A sum of squares for a compass model in a field on an infinite sawtooth chain

Each site has a spin ½ with Pauli matrices X, Y, Z, and a string is a product of these. H is the sum of h over all shifts of the site numbers by multiples of 2. Enclose the ground-state energy per cell, e₀, for
  (a) h = 3X₁X₂ + Y₁Y₃ + Z₂Z₃ − 2X₁ − X₂
  (b) h = −Z₁Z₂ − 3Y₁Y₃ − 2X₂X₃ − X₁ − 2X₂
  (c) h = −X₁X₂ − Z₁Z₃ − Y₂Y₃ − 2Z₁ − 2Z₂

Bounds are rounded outwards (lower ones down, upper ones up). Unless stated otherwise, percentages come from the rounded numbers as printed.

(a) Giving each term its own lowest eigenvalue, e₀ ≥ −8. The aim is to write the energy as a constant plus squares A†A, whose means cannot be negative. H is unchanged by shifts. Average the ground state over them, and write ≃ between operators that then have equal means. In A†A, two strings with real coefficients leave a cross term only if they commute, and a relative factor i reverses that. Take
  A₁ = 9 + Y₁Y₃ + 2Z₂Z₃ + 5X₃X₄ + Y₃Y₅ − 4X₃
    A₁² = 128 + 18Y₁Y₃ + 36Z₂Z₃ + 90X₃X₄ + 18Y₃Y₅ − 72X₃ + 2Y₁Y₅ − 40X₄ ≃ 128 + 36Y₁Y₃ + 36Z₂Z₃ + 90X₁X₂ − 72X₁ + 2Y₁Y₅ − 40X₂
  A₂ = 5 + 5X₁X₂ − Y₁Y₅
    A₂² = 51 + 50X₁X₂ − 10Y₁Y₅
Let W = 5A₁² + A₂², and compare it with the energy term by term:
operator | coefficient in W | in 180h
X₁X₂ | 5·90 + 50 = 500 | 540
Y₁Y₃ | 5·36 = 180 | 180
Z₂Z₃ | 5·36 = 180 | 180
X₁ | 5·(−72) = −360 | −360
X₂ | 5·(−40) = −200 | −180
Y₁Y₅ | 5·2 − 10 = 0 | 0
1 | 5·128 + 51 = 691 | 0
So 180h ≃ W − 691 + 40X₁X₂ + 20X₂. As ⟨W⟩ ≥ 0 and no string's mean exceeds 1 in size, e₀ ≥ (−691 − 40 − 20)/180 = −751/180 ≥ −4.1723.

For an upper bound, start from the uniform mixture with X₁ = 1, X₁X₂ = −1, repeated every two sites. With c = cos θ and s = sin θ, U = exp(iθG/2) has U†PU = cP + i·sPG if P anticommutes with G. Apply U, with all its repeats, for
  G = Z₂Y₃, c₁ = 40/41, s₁ = −9/41
Only products of the fixed strings have nonzero means in the starting state, so ⟨X₁X₂⟩ = −c₁² = −1600/1681, ⟨Y₁Y₃⟩ = 0, ⟨Z₂Z₃⟩ = s₁ = −9/41, ⟨X₁⟩ = c₁ = 40/41, ⟨X₂⟩ = −c₁ = −40/41. This gives ⟨h⟩ = 3·(−1600/1681) − 9/41 − 2·(40/41) + 40/41 = −6809/1681 ≤ −4.0505.

Hence −4.1723 ≤ e₀ ≤ −4.0505, a gap of 3.0% of the trial energy's depth below the spectrum's mean (at 0). A ring of 12 sites gives −4.121 (uncertified). Of the unrounded lower bound's slack in that ring, in shares rounded to add up, the squares in turn hold 58%, 26%, and the leftover terms 16%.

(b) Term by term, e₀ ≥ −9. Average as before. Take
  A₁ = 4 − Z₁Z₂ − 2Y₁Y₃ − 2X₁ − Y₁Y₅
    A₁² = 26 − 8Z₁Z₂ − 16Y₁Y₃ − 16X₁ − 8Y₁Y₅ + 4Y₃Y₅ ≃ 26 − 8Z₁Z₂ − 12Y₁Y₃ − 16X₁ − 8Y₁Y₅
  A₂ = 4 − 2Y₁Y₃ − 4X₂X₃ + 2iX₂Z₃Y₅ + Y₁Y₅
    A₂†A₂ = 41 − 16Y₁Y₃ − 32X₂X₃ + 8Y₁Y₅ − 20Y₃Y₅ ≃ 41 − 36Y₁Y₃ − 32X₂X₃ + 8Y₁Y₅
  A₃ = 4 − 4X₂ − iZ₁Y₂
    A₃†A₃ = 33 − 32X₂ − 8Z₁Z₂
Let W = A₁² + A₂†A₂ + A₃†A₃:
operator | in W | in 16h
Z₁Z₂ | −8 − 8 = −16 | −16
Y₁Y₃ | −12 − 36 = −48 | −48
X₂X₃ | −32 | −32
X₁ | −16 | −16
X₂ | −32 | −32
Y₁Y₅ | −8 + 8 = 0 | 0
1 | 26 + 41 + 33 = 100 | 0
So 16h ≃ W − 100. As ⟨W⟩ ≥ 0, e₀ ≥ −25/4 = −6.25.

For an upper bound, take these blocks side by side (unnormalized, with Z = 1 on ↑), repeated every two sites:
  6|↑⟩ + (3 + 5i)|↓⟩ on site 1, with ⟨X₁⟩ = 18/35, ⟨Y₁⟩ = 6/7, ⟨Z₁⟩ = 1/35
  |↑⟩ + |↓⟩ on site 2, with ⟨X₂⟩ = 1, ⟨Z₂⟩ = 0
A term's mean is the product of its parts' means in the blocks. This gives ⟨h⟩ = −3·(6/7)·(6/7) − 2·(18/35) − 18/35 − 2 = −1408/245 ≤ −5.7469.

Hence −6.25 ≤ e₀ ≤ −5.7469, a gap of 8.8% of the trial energy's depth below the spectrum's mean (at 0). A ring of 12 sites gives −5.920. The squares hold 52%, 42%, 6%.

(c) Term by term, e₀ ≥ −7. Average as before. Take
  A₁ = 6 − X₁X₂ − Y₂Y₃ − 6Z₂
    A₁² = 74 − 12X₁X₂ − 12Y₂Y₃ − 72Z₂
  A₂ = 12 − 2Y₂Y₃ − 2X₃X₄ − 3Z₃Z₅ − 8Z₃
    A₂² = 225 − 48Y₂Y₃ − 48X₃X₄ − 72Z₃Z₅ − 192Z₃ + 48Z₅ ≃ 225 − 48Y₂Y₃ − 48X₁X₂ − 72Z₁Z₃ − 144Z₁
Let W = 2A₁² + A₂²:
operator | in W | in 72h
X₁X₂ | 2·(−12) − 48 = −72 | −72
Z₁Z₃ | −72 | −72
Y₂Y₃ | 2·(−12) − 48 = −72 | −72
Z₁ | −144 | −144
Z₂ | 2·(−72) = −144 | −144
1 | 2·74 + 225 = 373 | 0
So 72h ≃ W − 373. Thus e₀ ≥ −373/72 ≥ −5.1806.

For an upper bound, start from the state with Z₁ = Z₂ = 1, repeated every two sites. Apply U, with all its repeats, in turn for
  G = Y₂X₃, c₁ = 40/41, s₁ = 9/41
  G = X₁Y₂, c₂ = 40/41, s₂ = −9/41
Then ⟨X₁X₂⟩ = −c₁s₂ = 360/1681, ⟨Z₁Z₃⟩ = c₁²c₂² = 2560000/2825761, ⟨Y₂Y₃⟩ = s₁c₂ = 360/1681, ⟨Z₁⟩ = ⟨Z₂⟩ = c₁c₂ = 1600/1681. This gives ⟨h⟩ = −360/1681 − 2560000/2825761 − 360/1681 − 2·(1600/1681) − 2·(1600/1681) ≤ −5.1415.

Hence −5.1806 ≤ e₀ ≤ −5.1415, a gap of 0.76% of the trial energy's depth below the spectrum's mean (at 0). A ring of 12 sites gives −5.164. The squares hold 7%, 93%.